A two-dimensional electron and a repulsive charge in a magnetic field and a parabolic dot: moment bounds

In effective atomic units H = ½(p + A)² + 2r² + 1/r in the continuum plane, with A_φ = 1.5r and no spin. Enclose E, the lowest level that goes as e^(imφ) with m = −4.

Bounds are rounded outwards (lower ones down, upper ones up). Gaps and percentages come from the printed numbers.

The radial potential is 8/r² + 1/r − 6 + 3.125r². Without the charge, the lowest radial function is g = r⁴ exp(−1.25r²), at 6.5. Write E = 6.5 − b. Then b < 0, and g as a trial gives b ≥ −0.767 > −2.5.

The true radial function ψ is positive, so μⱼ = ∫rʲgψ dr are moments of a positive measure. Testing the equation against rʲg gives (b + 2.5j)μⱼ₊₁ = −μⱼ + ½j(j + 8)μⱼ₋₁. From μ₀ = 1,
  μ₁ = −1/b
  μ₂ = (−μ₁ + (9/2)μ₀)/(b + 2.5) = (2 + 9b)/[b(5 + 2b)]
  μ₃ = (−μ₂ + 10μ₁)/(b + 5) = (−52 − 29b)/[b(5 + 2b)(5 + b)]
  μ₄ = (−μ₃ + (33/2)μ₂)/(b + 7.5) = (434 + 1609b + 297b²)/[b(5 + 2b)(5 + b)(15 + 2b)]
  μ₅ = (−μ₄ + 24μ₃)/(b + 10) = (−19154 − 14545b − 1689b²)/[b(5 + 2b)(5 + b)(15 + 2b)(10 + b)]
  μ₆ = (−μ₅ + (65/2)μ₄)/(b + 12.5) = (320408 + 1103150b + 301013b² + 19305b³)/[b(5 + 2b)(5 + b)(15 + 2b)(10 + b)(25 + 2b)]

So every Hankel determinant of the moments is positive. Each is cleared of positive factors here, and solved within the interval left so far.
  μ₀μ₂ − μ₁²: −5 + 9b² > 0, so b ≤ −0.74535.
  μ₁μ₃ − μ₂²: 240 + 65b − 383b² − 81b³ > 0, which gains nothing at this precision.
  3×3, from μ₀ to μ₄: −20750 + 26875b + 105450b² − 20850b³ − 115680b⁴ − 41294b⁵ − 3888b⁶ > 0, so b ≤ −0.75955.
  3×3, from μ₁ to μ₅: 49019000 + 65453250b − 40341575b² − 95787150b³ − 68560860b⁴ − 21252622b⁵ − 2885438b⁶ − 139968b⁷ > 0, so b ≥ −0.76003.

To illustrate, take b a little off the final result. At b = −0.77, μ₁ to μ₃ are 1.29870, 1.85046 and 2.63275, and the matrix from μ₁ has pivots 1.30 and −0.0039. At b = −0.75, μ₁ to μ₄ are 1.333333, 1.809524, 2.711485 and 4.021579, and the matrix from μ₀ has pivots 1.00, 0.0317 and −2.1. So both are excluded.

Exact root isolation continues this, with abs(b) taken at the last upper bound:
last moment | degree in b | b ≥ | b ≤ | gap/abs(b) | seconds
μ₂ | 2 | −0.767 | −0.745 | 0.029 | <0.001
μ₃ | 3 | −0.767 | −0.745 | 0.029 | <0.001
μ₄ | 6 | −0.7670 | −0.7595 | 0.0099 | 0.002
μ₅ | 7 | −0.76003 | −0.75955 | 6.3e-4 | 0.003
μ₆ | 12 | −0.76003 | −0.75981 | 2.9e-4 | 0.006
μ₇ | 14 | −0.759833 | −0.759819 | 1.8e-5 | 0.008
μ₈ | 20 | −0.7598328 | −0.7598269 | 7.8e-6 | 0.01
μ₉ | 22 | −0.75982741 | −0.75982691 | 6.6e-7 | 0.02
So 7.25982691 ≤ E ≤ 7.25982741. First-order theory gives b ≈ −√2.5·Γ(9/2)/Γ(5) ≈ −0.76631, which overstates the repulsion by 0.85%.